Order of two Bloch levels at k = (1/2, 1/2, 0) in a body-centred orthorhombic lattice with space group Imm2

A particle in the infinite continuum has H = −∇² + V, with

V = 0.4 C₁ − 0.3 C₂ − 0.3 C₃
C₁ = cos x cos z
C₂ = cos x sin z
C₃ = cos y cos z

The coordinates are the phases bᵢ·r of the conventional cell's reciprocal basis, so ∇² = ∂x² + 1.5∂y² + 0.5∂z², with energies in units of ħ²b₁²/2m. Reciprocal vectors G = (h, j, l) have integer entries with h + j + l even, and |G|² = h² + 1.5j² + 0.5l².

At Bloch vector k = (1/2, 1/2, 0), sector A is odd under (x, y, z) → (−x, −y, z). Sector B is even under (−x, −y, z). Bound their lowest levels, E_A and E_B, and Δ = E_B − E_A.

Bounds and percentage ranges are rounded outwards (lower limits down, upper ones up). Percentages, and bounds on Δ for this V, come from the printed numbers.

Term by term V ≥ −(0.4×1 + 0.3×1 + 0.3×1) = −1, and subdividing the cell proves V ≥ v = −0.762.

Sector A has symmetrized waves of kinetic energy 0.625, 1.125, 1.125, …, of which 13 are needed.

function | kinetic energy t | mean square
f₁ = sin(x/2 + y/2) | 0.625 | 1/2
f₂ = sin(x/2 − y/2) sin z | 1.125 | 1/4
f₃ = sin(x/2 − y/2) cos z | 1.125 | 1/4
f₄ = sin(3x/2 − y/2) | 2.625 | 1/2
f₅ = sin(x/2 + y/2) sin 2z | 2.625 | 1/4
f₆ = sin(x/2 + y/2) cos 2z | 2.625 | 1/4
f₇ = sin(3x/2 + y/2) sin z | 3.125 | 1/4
f₈ = sin(3x/2 + y/2) cos z | 3.125 | 1/4
f₉ = sin(x/2 − 3y/2) | 3.625 | 1/2
f₁₀ = sin(x/2 + 3y/2) cos z | 4.125 | 1/4
f₁₁ = sin(3x/2 − y/2) sin 2z | 4.625 | 1/4
f₁₂ = sin(3x/2 − y/2) cos 2z | 4.625 | 1/4
f₁₃ = sin(x/2 − 3y/2) cos 2z | 5.625 | 1/4

C₁f₁ = −(1/2) f₃ + (1/2) f₈
C₂f₁ = −(1/2) f₂ + (1/2) f₇
C₃f₁ = (1/2) f₃ + (1/2) f₁₀
Vf₁ = 0.15 f₂ − 0.35 f₃ − 0.15 f₇ + 0.2 f₈ − 0.15 f₁₀
C₁f₃ = −(1/4) f₁ + (1/4) f₄ − (1/4) f₆ + (1/4) f₁₂
C₂f₃ = −(1/4) f₅ + (1/4) f₁₁
C₃f₃ = (1/4) f₁ + (1/4) f₆ + (1/4) f₉ + (1/4) f₁₃
Vf₃ = −0.175 f₁ + 0.1 f₄ + 0.075 f₅ − 0.175 f₆ − 0.075 f₉ − 0.075 f₁₁ + 0.1 f₁₂ − 0.075 f₁₃

So f₁ has energy θ = 0.625, and squared couplings (after normalization) w₂ = 0.15²/2 = 0.01125, w₃ = 0.35²/2 = 0.06125, w₇ = 0.15²/2 = 0.01125, w₈ = 0.2²/2 = 0.02 and w₁₀ = 0.15²/2 = 0.01125. Orthogonal to f₁ and f₃, H ≥ t + v ≥ 1.125 − 0.762 = 0.363. So E = 0.31 is a lower bound if the Schur complement of H − E on f₁ and f₃ is nonnegative. Each other function lowers that by at most the product of its couplings over t + v − E, which leaves 1/2 × [[a, b], [b, c]], with
a = 0.315 − 0.01125/0.053 − 0.03125/2.053 − 0.01125/3.053 ≥ 0.0838
c = 0.4075 − 0.028125/1.553 − 0.005625/2.553 − 0.0078125/3.553 − 0.0028125/4.553 ≥ 0.3843
b = −0.175
As a > 0 and ac ≥ b², E_A ≥ 0.31. From above, f₁ + u f₃ has energy (0.625 − 0.35 u + 0.5625 u²)/(1 + 0.5 u²), and u = 0.58 gives E_A ≤ 0.524.

Sector B starts at t = 0.625, 1.125, 1.125, …, of which twelve are needed.

function | t | mean square
g₁ = cos(x/2 + y/2) | 0.625 | 1/2
g₂ = cos(x/2 − y/2) cos z | 1.125 | 1/4
g₃ = cos(x/2 − y/2) sin z | 1.125 | 1/4
g₄ = cos(3x/2 − y/2) | 2.625 | 1/2
g₅ = cos(x/2 + y/2) cos 2z | 2.625 | 1/4
g₆ = cos(x/2 + y/2) sin 2z | 2.625 | 1/4
g₇ = cos(3x/2 + y/2) cos z | 3.125 | 1/4
g₈ = cos(3x/2 + y/2) sin z | 3.125 | 1/4
g₉ = cos(x/2 + 3y/2) cos z | 4.125 | 1/4
g₁₀ = cos(3x/2 − y/2) cos 2z | 4.625 | 1/4
g₁₁ = cos(3x/2 − y/2) sin 2z | 4.625 | 1/4
g₁₂ = cos(x/2 − 3y/2) sin 2z | 5.625 | 1/4

C₁g₁ = (1/2) g₂ + (1/2) g₇
C₂g₁ = (1/2) g₃ + (1/2) g₈
C₃g₁ = (1/2) g₂ + (1/2) g₉
Vg₁ = 0.05 g₂ − 0.15 g₃ + 0.2 g₇ − 0.15 g₈ − 0.15 g₉
C₁g₃ = (1/4) g₆ + (1/4) g₁₁
C₂g₃ = (1/4) g₁ + (1/4) g₄ − (1/4) g₅ − (1/4) g₁₀
C₃g₃ = (1/4) g₆ + (1/4) g₁₂
Vg₃ = −0.075 g₁ − 0.075 g₄ + 0.075 g₅ + 0.025 g₆ + 0.075 g₁₀ + 0.1 g₁₁ − 0.075 g₁₂

Here θ = 0.625, and w₂ = 0.05²/2 = 0.00125, w₃ = 0.15²/2 = 0.01125, w₇ = 0.2²/2 = 0.02, w₈ = 0.15²/2 = 0.01125 and w₉ = 0.15²/2 = 0.01125. Keeping g₁ and g₃, with E = 0.357 below 1.125 − 0.762:
a = 0.268 − 0.00125/0.006 − 0.03125/2.006 − 0.01125/3.006 ≥ 0.0403
c = 0.384 − 0.00875/1.506 − 0.0078125/3.506 − 0.0028125/4.506 ≥ 0.3753
b = −0.075
As a > 0 and ac ≥ b², E_B ≥ 0.357. From above, g₁ + u g₃ has energy (0.625 − 0.15 u + 0.5625 u²)/(1 + 0.5 u²), and u = 0.29 gives E_B ≤ 0.604.

So far −0.167 ≤ Δ ≤ 0.294, which leaves the order open. Now let P project on a sector's n functions of least kinetic energy, listed above or not. Ritz's upper bound ignores the rest. Schur's lower bound keeps the couplings to them, but lowers V to −0.762 among them. Aronszajn's lowers W = V + 0.762 ≥ 0 to WP(PWP)⁻¹PW, and also bounds the second level, which Temple's inequality needs.

sector | n | Ritz (upper) | Schur | Aronszajn | Temple | (upper − best lower)/splitting | time
A | 1 | 0.63 | 0.18 | 0.25 | no bound | 387% | 4 ms
A | 3 | 0.508 | 0.480 | 0.482 | 0.417 | 26% | 4 ms
A | 8 | 0.4918 | 0.4864 | 0.4865 | 0.4656 | 5.4% | 4 ms
A | 18 | 0.487419 | 0.487341 | 0.487343 | 0.486667 | 0.077% | 5 ms
A | 41 | 0.48735036 | 0.48734950 | 0.48734950 | 0.48733588 | 0.00088% | 7 ms
B | 1 | 0.63 | 0.31 | 0.33 | no bound | 306% | 4 ms
B | 3 | 0.602 | 0.579 | 0.579 | 0.511 | 23% | 4 ms
B | 8 | 0.5889 | 0.5846 | 0.5847 | 0.5655 | 4.3% | 4 ms
B | 18 | 0.585544 | 0.585489 | 0.585490 | 0.584912 | 0.055% | 5 ms
B | 41 | 0.58549645 | 0.58549586 | 0.58549586 | 0.58548471 | 0.00060% | 7 ms

Hence 0.09814550 ≤ Δ ≤ 0.09814695, and A is lower. Among all the levels at this k (uncertified), E_A is band 1 and E_B is band 2.

First-order perturbation theory gives Δ = 0, missing the splitting. Second order gives 0.625 − 0.0725/0.5 − 0.03125/2.5 − 0.01125/3.5 ≈ 0.464286 for A, which is provably too low, by 23% to 24% of |Δ|. For B it gives 0.625 − 0.0125/0.5 − 0.03125/2.5 − 0.01125/3.5 ≈ 0.584286, which is provably too low, by about 1.2% of |Δ|.

By Hellmann–Feynman, ⟨C⟩ is a level's slope in that term's amplitude. Every term has mean 0 in f₁ and g₁. The means in the converged states are uncertified, and the last column is proved.

term | mean in state A | in state B | Δ without the term
C₁ | −0.30 | −0.09 | [−0.000001, 0.000001]
C₂ | 0.14 | 0.17 | [0.102, 0.103]
C₃ | 0.27 | −0.03 | [−0.000001, 0.000001]